Weighted clusters for the spin-1/2 XXZ model in a field on the frustrated bilayer kagome lattice, J = (1, 0.5, 0.6), Δ = 0.5, h = 1.2

Spins 1/2 sit on the infinite frustrated bilayer kagome lattice. Its 2D cell has six sites (A1 to A6), and A3(−1,1) is A3 shifted by (−1,1) cells. Each cell's 27 bonds form three symmetry classes:
class 1, J₁ = 1: A1–A3, A1–A3(−1,1), A1–A5, A1–A5(0,1), A2–A4, A2–A4(1,−1), A2–A6, A2–A6(1,0), A3–A5, A3–A5(1,0), A4–A6, A4–A6(0,1) (in a layer, making separate nets)
class 2, J₂ = 0.5: A1–A4, A2–A3, A5–A6 (rungs, making dimers)
class 3, J₃ = 0.6: A1–A2, A1–A2(−1,1), A1–A6, A1–A6(0,1), A2–A5, A2–A5(1,0), A3–A4, A3–A4(1,−1), A3–A6, A3–A6(1,0), A4–A5, A4–A5(0,1) (diagonals between the layers, making a connected net)
H = Σ J (SˣᵢSˣⱼ + SʸᵢSʸⱼ + Δ SᶻᵢSᶻⱼ) − h Σ Sᶻᵢ counts each bond once, with Δ = 0.5, h = 1.2 and ħ = 1. Bound the ground-state energy per site, e.

Bounds are rounded outwards (lower ones down, upper ones up). Gaps and percentages come from the printed numbers.

Let t₁, t₂, t₃ be the means of ⟨SˣSˣ + SʸSʸ⟩ over each class, z₁, z₂, z₃ those of ⟨SᶻSᶻ⟩ over each class and m that of ⟨Sᶻ⟩ over the sites. Then e = 2t₁ + 0.25 t₂ + 1.2 t₃ + z₁ + 0.125 z₂ + 0.6 z₃ − 1.2 m. Let each bond take the field (4/23)|J| from each end. One bond splits by its total Sᶻ, with levels −0.625, 0.375, −9/184, 55/184 in class 1; −0.3125, 0.1875, −9/368, 55/368 in class 2; −0.375, 0.225, −27/920, 33/184 in class 3. Term by term, e ≥ −2 × 0.625 − (1/2) × 0.3125 − 2 × 0.375 > −2.1563.

Any state bounds e from above. These repeat a unit along the given cell vectors, perhaps with commuting or disjoint gates on top, so that interval arithmetic can evaluate them on the infinite lattice.
optimized unit | repeated by | e ≤
six unentangled spins | (1,0) (0,1) | −0.4545
six spins with 27 commuting gates exp(−iθSᶻSᶻ), one a bond, in local axes | (1,0) (0,1) | −0.4993
one 12-site cluster | (1,0) (1,−2) | −0.4900
one 16-site and one 8-site cluster joined by three 4-site and three 3-site gates | (2,−2) (1,1) | −0.5071

For Anderson's cluster bound, spread one cell's total couplings, 12 for t₁, 1.5 for t₂, 7.2 for t₃, 6 for z₁, 0.75 for z₂, 3.6 for z₃ and −7.2 for m, over the matching terms in a cluster, to make an operator W. Averaged over its symmetry copies, ⟨W⟩ = 6e in the ground state, so e ≥ λ/6 for its lowest eigenvalue λ. The weights can be tuned, and other terms added with weights that cancel over equivalent places, since neither changes that average. These are six of 50 clusters tried with tuned weights, each the best trade-off of bound and simplicity in its size range, except V, picked as a weaker contrast:
I, a 5-site simplex: A1, A2, A4, A5, A6
II, a 5-site simplex with two of its 13 neighbours: A1, A2, A4, A5, A6, A6(1,0), A4(1,−1)
III, A1 with eight of its nine neighbours: A1, A3, A5, A5(0,1), A3(−1,1), A2, A6, A6(0,1), A2(−1,1)
IV, a class-2 bond with its eight neighbours: A1, A4, A2, A3, A5, A6, A5(0,1), A6(0,1), A2(−1,1), A3(−1,1)
V, a class-1 triangle with nine of its 15 neighbours: A1, A3, A5, A2, A4, A6, A1(0,−1), A3(−1,0), A5(1,0), A5(0,1), A1(1,−1), A3(−1,1)
VI, a tetrahedron with its ten neighbours: A1, A2, A3, A4, A5, A6, A5(1,0), A5(0,1), A6(1,0), A6(0,1), A1(1,−1), A2(−1,1), A3(−1,1), A4(1,−1)

The table has certified lower bounds on e, with the number of free weights in brackets. The gap is from a row's best bound to the best trial state's energy, relative to that energy's magnitude, 0.5071.
cluster | sites | bonds by class | equal weights | tuned weights | added pair terms | added three-site terms | gap | seconds
I | 5 | 4+2+4 | −0.7814 | −0.6711 (8) | none free | −0.6404 (21) | 26% | 0.2
II | 7 | 7+2+4 | −0.7699 | −0.6223 (13) | none free | −0.6084 (39) | 20% | 0.4
III | 9 | 8+4+8 | −0.7739 | −0.5991 (8) | −0.5979 (12) | −0.5909 (49) | 17% | 2
IV | 10 | 12+5+12 | −0.6637 | −0.5884 (7) | none free | −0.5868 (20) | 16% | 3
V | 12 | 15+3+12 | −0.6431 | −0.5926 (10) | none free | −0.5842 (49) | 15% | 9
VI | 14 | 18+7+18 | −0.6362 | −0.5682 (25) | −0.5676 (33) | not run | 12% | 15
On VI, tuned weights close 53% of the gap from −0.6362 and added pair terms 0.46%.

Number the sites of III from 1 to 9. Each row's terms share its weight evenly.
for | terms | equal weight | mean in a ground state of that W | tuned weight
t₁ | 1–2, 1–3, 1–4, 1–5 | 6 | −0.181 | 8.962
t₁ | 2–3, 4–5 | 3 | −0.051 | 2.271
t₁ | 6–7, 8–9 | 3 | −0.383 | 0.767
t₂ | 2–6, 3–7, 4–8, 5–9 | 1.5 | 0.183 | 1.5
t₃ | 1–6, 1–7, 1–8, 1–9 | 3.6 | −0.036 | 5.234
t₃ | 2–7, 3–6, 4–9, 5–8 | 3.6 | −0.183 | 1.966
z₁ | 1–2, 1–3, 1–4, 1–5 | 3 | −0.120 | 4.898
z₁ | 2–3, 4–5 | 1.5 | 0.084 | 0.581
z₁ | 6–7, 8–9 | 1.5 | −0.149 | 0.521
z₂ | 2–6, 3–7, 4–8, 5–9 | 0.75 | 0.021 | 0.75
z₃ | 1–6, 1–7, 1–8, 1–9 | 1.8 | −0.032 | 2.869
z₃ | 2–7, 3–6, 4–9, 5–8 | 1.8 | −0.021 | 0.731
m | 1 | −0.8 | −0.238 | −3.505
m | 2, 3, 4, 5 | −3.2 | 0.334 | −2.184
m | 6, 7, 8, 9 | −3.2 | 0.101 | −1.511
Equal weights let m be −0.238 on site 1 but 0.334 on the equivalent site 2. Tuning gives these two terms the weights −3.5 and −0.55, and both means become 0.172 in a mixture of the tuned W's lowest states. For total Sᶻ = −3/2, −1/2, 1/2, 3/2, 5/2, W's lowest levels are −3.3030, −3.5126, −3.5946, −3.5944, −3.5617, and no other sector goes below the least of them. With these rounded weights, interval Cholesky factorization proves W ≥ −3.5947, so e ≥ −0.5992. The table's −0.5991 comes from a separate certificate, with the weights tuned to seven decimals.

The best lower bound is the table's entry for VI with added pair terms, whose certificate isn't printed. So −0.5676 ≤ e ≤ −0.5071, which is 0.0526 to 0.1131 below the unentangled state's −0.4545.
uncertified mean | optimum of cluster VI | best trial state | difference × coefficient in e
t₁ | −0.1309 | −0.1187 | 0.0244
t₂ | 0.1478 | 0.1736 | 0.0065
t₃ | −0.0976 | −0.0938 | 0.0046
z₁ | −0.0342 | −0.0112 | 0.0230
z₂ | 0.0824 | 0.0525 | −0.0037
z₃ | −0.0136 | 0.0120 | 0.0154
m | 0.1612 | 0.1693 | −0.0097
The last column adds up to 0.0605, which is cluster VI's gap.

Retuning cluster IV, without added terms, at other values of h gives these bounds, beside some of its uncertified means:
h | e ≥ | m
0.45 | −0.5018 | 0.06
0.7 | −0.5227 | 0.10
0.95 | −0.5521 | 0.13
1.45 | −0.6337 | 0.21
1.7 | −0.6873 | 0.21
2.2 | −0.7956 | 0.28
Used as a trial state at another h, the original ground state has energy e + (−m)(h − 1.2), which can't be below that row's bound. Since e ≤ −0.5071, h = 2.2 gives m ≤ (−0.7956 + 0.5071)/(−1) ≤ 0.289 and h = 0.45 gives m ≥ (−0.5018 + 0.5071)/0.75 ≥ 0.007.